Single positivity conditions for spinless fermions on a graph of six sites and ten bonds

The c are fermion operators, and n = c†c. There are N particles. Enclose the lowest eigenvalue E₀ of
  H = 6n₁n₂ + 6n₁n₃ + 6n₂n₃ + 6n₂n₄ + 6n₂n₅ + 6n₃n₄ + 6n₃n₅ + 6n₄n₅ + 6n₄n₆ + 6n₅n₆ − (c†₁c₂ + c†₁c₃ + c†₂c₃ + c†₂c₄ + c†₂c₅ + c†₃c₄ + c†₃c₅ + c†₄c₅ + c†₄c₆ + c†₅c₆ + h.c.); N = 3

Bounds are rounded outwards (lower ones down, upper ones up). Percentages come from the rounded numbers as printed.

H is unchanged by complex conjugation and the site permutations (1 6)(2 4 3 5) and (2 3). Average the ground state over the group that these generate, and write ≃ between operators that then have equal means. Then H ≃ −8c†₁c₂ − 4c†₂c₃ − 8c†₂c₄ + 24n₁n₂ + 12n₂n₃ + 24n₂n₄. The aim is to write this as a constant plus positive multiples of operators P with ⟨P⟩ ≥ 0. Below, |A|² is A†A. The standard conditions D, Q and G are A†A for A made of cc, c†c† and c†c, while T1 and T2 are A†A + AA† for ccc and c†cc.

With inequalities on single sites and bonds, the operators are
  P₁ = n₁n₂ (D)
  P₂ = (1 − n₁)(1 − n₂) = 1 − n₁ − n₂ + n₁n₂ (Q)
  P₃ = |n₁(1 − n₂) − c†₁c₂|² = n₁ + n₂ − 2n₁n₂ − (c†₁c₂ + h.c.) ≃ n₁ + n₂ − 2c†₁c₂ − 2n₁n₂
  P₄ = n₂n₃ (D)
  P₅ = (1 − n₂)(1 − n₃) = 1 − n₂ − n₃ + n₂n₃ ≃ 1 − 2n₂ + n₂n₃ (Q)
  P₆ = |n₂(1 − n₃) − c†₂c₃|² = n₂ + n₃ − 2n₂n₃ − (c†₂c₃ + h.c.) ≃ 2n₂ − 2c†₂c₃ − 2n₂n₃
  P₇ = n₂n₄ (D)
  P₈ = |n₂(1 − n₄) − c†₂c₄|² = n₂ + n₄ − 2n₂n₄ − (c†₂c₄ + h.c.) ≃ 2n₂ − 2c†₂c₄ − 2n₂n₄
Then H ≃ 28P₁ + 4P₂ + 4P₃ + 10P₄ + 6P₅ + 2P₆ + 32P₇ + 4P₈ − 10, so E₀ ≥ −10.

Allowing triangles and tetrahedra too, the new operators are
  P₉ = Σn − 3 ≃ −3 + 2n₁ + 4n₂ (mean 0)
  P₁₀ = |c†₁ + c†₂ + c†₃|² = 3 − n₁ − n₂ − n₃ − (c†₁c₂ + c†₁c₃ + c†₂c₃ + h.c.) ≃ 3 − n₁ − 2n₂ − 4c†₁c₂ − 2c†₂c₃
  P₁₁ = n₁n₂n₃ + (1 − n₁)(1 − n₂)(1 − n₃) = 1 − n₁ − n₂ − n₃ + n₁n₂ + n₁n₃ + n₂n₃ ≃ 1 − n₁ − 2n₂ + 2n₁n₂ + n₂n₃ (T1)
  P₁₂ = |c†₂ + c†₃ + c†₄ + c†₅|² = 4 − n₂ − n₃ − n₄ − n₅ − (c†₂c₃ + c†₂c₄ + c†₂c₅ + c†₃c₄ + c†₃c₅ + c†₄c₅ + h.c.) ≃ 4 − 4n₂ − 4c†₂c₃ − 8c†₂c₄
  P₁₃ = |c₂ + c₃ − c₄ − c₅|² = n₂ + n₃ + n₄ + n₅ + (c†₂c₃ − c†₂c₄ − c†₂c₅ − c†₃c₄ − c†₃c₅ + c†₄c₅ + h.c.) ≃ 4n₂ + 4c†₂c₃ − 8c†₂c₄
Then 2H ≃ 48P₇ + 14P₉ + 4P₁₀ + 24P₁₁ + P₁₂ + P₁₃ + 2, so E₀ ≥ 1.

Allowing sums of pairs on triangles too, the new operators are
  P₁₄ = (n₂ + n₃ + n₄ + n₅ − 1)(n₂ + n₃ + n₄ + n₅ − 2) = 2 − 2n₂ − 2n₃ − 2n₄ − 2n₅ + 2n₂n₃ + 2n₂n₄ + 2n₂n₅ + 2n₃n₄ + 2n₃n₅ + 2n₄n₅ ≃ 2 − 8n₂ + 4n₂n₃ + 8n₂n₄ (consecutive integers)
  P₁₅ = |c₂c₁ − c₃c₁ + c₃c₂|² = n₁n₂ + n₁n₃ + n₂n₃ − (n₁c†₂c₃ + n₂c†₁c₃ + n₃c†₁c₂ + h.c.) ≃ 2n₁n₂ + n₂n₃ − 2n₁c†₂c₃ − 4n₂c†₁c₃ (D)
  P₁₆ = |2c†₁c†₂ + 2c†₁c†₃ + c†₂c†₃|² = 9 − 8n₁ − 5n₂ − 5n₃ + 4n₁n₂ + 4n₁n₃ + n₂n₃ − (2c†₁c₂ − 2c†₁c₃ + 4c†₂c₃ − 4n₁c†₂c₃ + 2n₂c†₁c₃ − 2n₃c†₁c₂ + h.c.) ≃ 9 − 8n₁ − 10n₂ − 8c†₂c₃ + 8n₁n₂ + n₂n₃ + 8n₁c†₂c₃ (Q)
  P₁₇ = |2c†₁c†₂ − 2c†₁c†₃ − c†₂c†₃|² = 9 − 8n₁ − 5n₂ − 5n₃ + 4n₁n₂ + 4n₁n₃ + n₂n₃ − (2c†₁c₂ + 2c†₁c₃ − 4c†₂c₃ + 4n₁c†₂c₃ − 2n₂c†₁c₃ − 2n₃c†₁c₂ + h.c.) ≃ 9 − 8n₁ − 10n₂ − 8c†₁c₂ + 8c†₂c₃ + 8n₁n₂ + n₂n₃ − 8n₁c†₂c₃ + 8n₂c†₁c₃ (Q)
Then 8H ≃ 72P₇ + 80P₉ + 4P₁₂ + 4P₁₃ + 15P₁₄ + 16P₁₅ + 12P₁₆ + 8P₁₇ + 14, so E₀ ≥ 7/4 = 1.75.

For an upper bound, take the state (unnormalized; a ket lists its sites' occupations, and its own creation operators stand in the order of those sites):
  |110100⟩ + |110010⟩ + 7|110001⟩ + |101100⟩ + |101010⟩ + 7|101001⟩ + 7|100101⟩ + 7|100011⟩ + |010101⟩ + |010011⟩ + |001101⟩ + |001011⟩ on sites 1, 2, 3, 4, 5 and 6, with ⟨c†₁c₂⟩ = ⟨c†₁c₃⟩ = ⟨c†₄c₆⟩ = ⟨c†₅c₆⟩ = 7/102, ⟨c†₂c₃⟩ = ⟨c†₄c₅⟩ = 53/204, ⟨c†₂c₄⟩ = ⟨c†₂c₅⟩ = ⟨c†₃c₄⟩ = ⟨c†₃c₅⟩ = 49/204, ⟨n₁n₂⟩ = ⟨n₁n₃⟩ = ⟨n₄n₆⟩ = ⟨n₅n₆⟩ = 1/4, ⟨n₂n₃⟩ = ⟨n₄n₅⟩ = 0, ⟨n₂n₄⟩ = ⟨n₂n₅⟩ = ⟨n₃n₄⟩ = ⟨n₃n₅⟩ = 1/102
This gives −8·(7/102) − 4·(53/204) − 8·(49/204) = −179/51 from the hopping and 24·(1/4) + 24·(1/102) = 106/17 from the interaction. So ⟨H⟩ = 139/51 ≤ 2.7255.

Hence 1.75 ≤ E₀ ≤ 2.7255, a gap of 28% of the energy that the trial state gains by hopping (3.510). Numerically (uncertified) E₀ ≈ 2.7251, so the lower bound has over 99% of the slack.